Adding strictly correlated electrons to 9 sites of a square lattice

A finite lattice model has any number of electrons, at most one per site. The sites are A (0,0), B (1,0), C (2,0), D (1,1), E (7,0), F (7,1), G (6,2), H (7,2), J (8,2):

  A B C         E
    D           F
              G H J

The Coulomb pair energy 60/r is rounded to w = 60, 42, 30, 27, 13, 12, 12, 11, 10, 10, 9, 9, 8, 8, 7 at squared distances r² = 1, 2, 4, 5, 20, 25, 26, 29, 36, 37, 40, 49, 50, 53, 68. For 0 ≤ x ≤ 0.9 the mean occupations are ρ = A x, B 0.4, C 0.5, D 0.1 + x, E 0.5, F 0.5, G 0.6, H 0.5, J x. A plan is a mixture of configurations (lists of occupied sites) with these means, and V(x) is the least mean repulsion of any plan.

The pair energies are
   B  C  D  E  F  G  H  J
A 60 30 42  9  8  9  8  7
B    60 60 10 10 11  9  8
C       42 12 12 13 11  9
D          10 10 12 10  8
E             60 27 30 27
F                42 60 42
G                   60 30
H                      60

Lower bounds. For a potential u on the sites, let c be the least of repulsion minus summed u over the 512 configurations. Averaging over a plan gives V(x) ≥ c + Σ u_i ρ_i(x), a line of slope u_A + u_D + u_J. Each u below is optimal at the stated x, and a configuration that attains c is in brackets.
1. At x = 0, u = (47, 61, 65, 62, 67, 96, 98, 113, 79) has c = 100 − 292 = −192 (ACEH) and Σuρ = 259.9 + 188x, so V ≥ 67.9 + 188x.
2. At x = 0.9, u = (126, 149, 106, 132, 88, 118, 119, 148, 112) has c = 358 − 755 = −397 (ABDEHJ) and Σuρ = 374.2 + 370x, so V ≥ −22.8 + 370x.
3. Lines 1 and 2 cross at x ≈ 0.50, where u = (75, 98, 84, 92, 77, 107, 110, 124, 88) has c = 202 − 464 = −262 (ACFGJ) and Σuρ = 310.4 + 255x, so V ≥ 48.4 + 255x.
4. Lines 1 and 3 cross at x ≈ 0.29, where u = (59, 74, 66, 75, 67, 97, 99, 114, 80) has c = 114 − 321 = −207 (ACFG) and Σuρ = 268.5 + 214x, so V ≥ 61.5 + 214x.
5. Lines 2 and 3 cross at x ≈ 0.62, where u = (99, 121, 97, 105, 80, 109, 110, 139, 103) has c = 233 − 549 = −316 (ABEGH) and Σuρ = 337.4 + 307x, so V ≥ 21.4 + 307x.
6. Lines 1 and 4 cross at x ≈ 0.25, where u = (47, 62, 66, 63, 67, 97, 99, 114, 80) has c = 114 − 309 = −195 (ACFG) and Σuρ = 262.5 + 190x, so V ≥ 67.5 + 190x.
7. Lines 3 and 4 cross at x ≈ 0.32, where u = (72, 93, 79, 88, 74, 104, 106, 121, 87) has c = 114 − 361 = −247 (ACFG) and Σuρ = 298.6 + 247x, so V ≥ 51.6 + 247x.
8. Lines 3 and 5 cross at x ≈ 0.52, where u = (89, 111, 97, 105, 80, 109, 110, 139, 103) has c = 204 − 510 = −306 (ACDEH) and Σuρ = 333.4 + 297x, so V ≥ 27.4 + 297x.
9. Lines 2 and 5 cross at x ≈ 0.70, where u = (108, 131, 106, 114, 88, 118, 119, 148, 112) has c = 233 − 594 = −361 (ABEGH) and Σuρ = 365.2 + 334x, so V ≥ 4.2 + 334x.
10. Lines 3 and 7 cross at x = 0.4, where u = (73, 96, 82, 90, 75, 105, 108, 122, 88) has c = 202 − 456 = −254 (ACFGJ) and Σuρ = 304.2 + 251x, so V ≥ 50.2 + 251x.
11. Lines 5 and 9 cross at x ≈ 0.64, where u = (107, 129, 105, 113, 88, 117, 118, 147, 111) has c = 233 − 589 = −356 (ABEGH) and Σuρ = 362.2 + 331x, so V ≥ 6.2 + 331x.
12. Lines 7 and 10 cross at x = 0.35, where u = (73, 95, 81, 89, 75, 105, 107, 122, 88) has c = 202 − 454 = −252 (ACFGJ) and Σuρ = 302.6 + 250x, so V ≥ 50.6 + 250x.

Upper bounds. At both ends, and wherever the highest line changes, a plan attains it:
x = 0: 0.4 CEH + 0.3 BFG + 0.1 BEGH + 0.1 CFG + 0.1 DFG costs 0.4·53 + 0.3·63 + 0.1·147 + 0.1·67 + 0.1·64 = 67.9.
Lines 1 and 6, x = 0.4/2 = 0.2: 0.2 ACFH + 0.2 BEGJ + 0.2 CDEH + 0.1 BEGH + 0.1 BFG + 0.1 CFG + 0.1 DFG costs 0.2·129 + 0.2·113 + 0.2·115 + 0.1·147 + 0.1·63 + 0.1·67 + 0.1·64 = 105.5.
Lines 6 and 4, x = 6/24 = 0.25: 0.25 CDEH + 0.15 ACFH + 0.15 BEGJ + 0.1 ACFG + 0.1 BEGH + 0.1 BFGJ + 0.1 DFG + 0.05 BFG costs 0.25·115 + 0.15·129 + 0.15·113 + 0.1·114 + 0.1·147 + 0.1·143 + 0.1·64 + 0.05·63 = 115.
Lines 4 and 7, x = 9.9/33 = 0.3: 0.3 CDEH + 0.2 ACFG + 0.2 BFGJ + 0.1 ADFH + 0.1 BEGH + 0.1 BEGJ costs 0.3·115 + 0.2·114 + 0.2·143 + 0.1·138 + 0.1·147 + 0.1·113 = 125.7.
Lines 7 and 12, x = 1/3: 4/15 CDEH + 1/6 ACFG + 1/6 BFGJ + 0.1 ADFGJ + 0.1 BEGH + 1/15 ACFH + 1/15 BDEH + 1/15 BEGJ costs (4/15)·115 + (1/6)·114 + (1/6)·143 + 0.1·210 + 0.1·147 + (1/15)·129 + (1/15)·129 + (1/15)·113 = 2009/15.
Lines 12 and 10, x = 0.4: 0.2 ACFGJ + 0.2 BDEH + 0.2 CDEH + 0.1 ACFG + 0.1 ADFGJ + 0.1 BEGH + 0.1 BFGJ costs 0.2·202 + 0.2·129 + 0.2·115 + 0.1·114 + 0.1·210 + 0.1·147 + 0.1·143 = 150.6.
Lines 10 and 3, x = 1.8/4 = 0.45: 0.35 ACFGJ + 0.3 BDEH + 0.1 ADFGJ + 0.1 BEGH + 0.1 CDEH + 0.05 CDFG costs 0.35·202 + 0.3·129 + 0.1·210 + 0.1·147 + 0.1·115 + 0.05·131 = 163.15.
Lines 3 and 8, x = 21/42 = 0.5: 0.4 ACFGJ + 0.3 BDEH + 0.1 ADFGJ + 0.1 BDEGH + 0.1 CDEH costs 0.4·202 + 0.3·129 + 0.1·210 + 0.1·239 + 0.1·115 = 175.9.
Lines 8 and 5, x = 6/10 = 0.6: 0.2 ACDFH + 0.2 ACFGJ + 0.2 BDEGJ + 0.1 ACEGH + 0.1 ADFGJ + 0.1 BDEH + 0.1 BDEHJ costs 0.2·233 + 0.2·202 + 0.2·203 + 0.1·209 + 0.1·210 + 0.1·129 + 0.1·232 = 205.6.
Lines 5 and 11, x = 15.2/24 = 19/30: 4/15 ACDFH + 7/30 BDEGJ + 2/15 ACFGJ + 2/15 BDEHJ + 0.1 ADFGJ + 1/15 ACEGH + 1/30 ABEGH + 1/30 ACEGJ costs (4/15)·233 + (7/30)·203 + (2/15)·202 + (2/15)·232 + 0.1·210 + (1/15)·209 + (1/30)·233 + (1/30)·173 = 1295/6.
Lines 11 and 9, x = 2/3: 7/30 ACDFH + 7/30 BDEGJ + 1/6 ACFGJ + 0.1 ACDEHJ + 0.1 ADFGJ + 1/15 ABEGH + 1/15 BDEHJ + 1/30 BDEGH costs (7/30)·233 + (7/30)·203 + (1/6)·202 + 0.1·315 + 0.1·210 + (1/15)·233 + (1/15)·232 + (1/30)·239 = 3403/15.
Lines 9 and 2, x = 27/36 = 0.75: 0.2 ACDFGJ + 0.15 ACDEHJ + 0.15 ACDFH + 0.15 BDEGJ + 0.1 ABEGH + 0.1 ADFGJ + 0.1 BDEHJ + 0.05 ABFGJ costs 0.2·316 + 0.15·315 + 0.15·233 + 0.15·203 + 0.1·233 + 0.1·210 + 0.1·232 + 0.05·227 = 254.7.
x = 0.9: 0.4 ACDFGJ + 0.3 ABDEHJ + 0.1 ACDEHJ + 0.1 ADFGJ + 0.1 BDEGH costs 0.4·316 + 0.3·358 + 0.1·315 + 0.1·210 + 0.1·239 = 310.2.
Mixing neighbouring plans attains it in between, so V is exact throughout. Its greatest sag below its end-to-end chord is 26.61, and relative to that the largest gap was 52% with 2 lines, 20% with 3 or 4, 6.5% with 5 to 8, 0.75% with 9, 0.33% with 10 and 0.19% with 11.

At a kink two potentials are optimal, so their difference stops a combination of counts n from fluctuating:
x | slope | in every optimal plan
0.2 | 188 → 190 | n(BCDFGHJ) = 3
0.25 | 190 → 214 | n(ABD) = 1
0.3 | 214 → 247 | 19n(B) + 13n(ACD) + 7n(EFGHJ) = 40, and also n(ABCDEFGHJ) = 4
1/3 | 247 → 250 | 2n(BC) + n(ADEFGHJ) = 5
0.4 | 250 → 251 | n(BCDG) = 2
0.45 | 251 → 255 | n(ABCDEFGH) = 4
0.5 | 255 → 297 | 15n(HJ) + 14n(A) + 13n(BCD) + 3n(E) + 2n(F) = 44, and also n(AE) = 1
0.6 | 297 → 307 | n(AB) = 1
19/30 | 307 → 331 | n(ABCDEFGHJ) = 5
2/3 | 331 → 334 | 2n(B) + n(ACDFGHJ) = 5
0.75 | 334 → 370 | n(ABD) = 2
For any bias b between 255 and 297, V(x) − bx is least at x = 0.5. Of the slope's overall rise of 182, the kinks where the total number is sharp carry 33 at x = 0.3 (four electrons) and 24 at x = 19/30 (five electrons).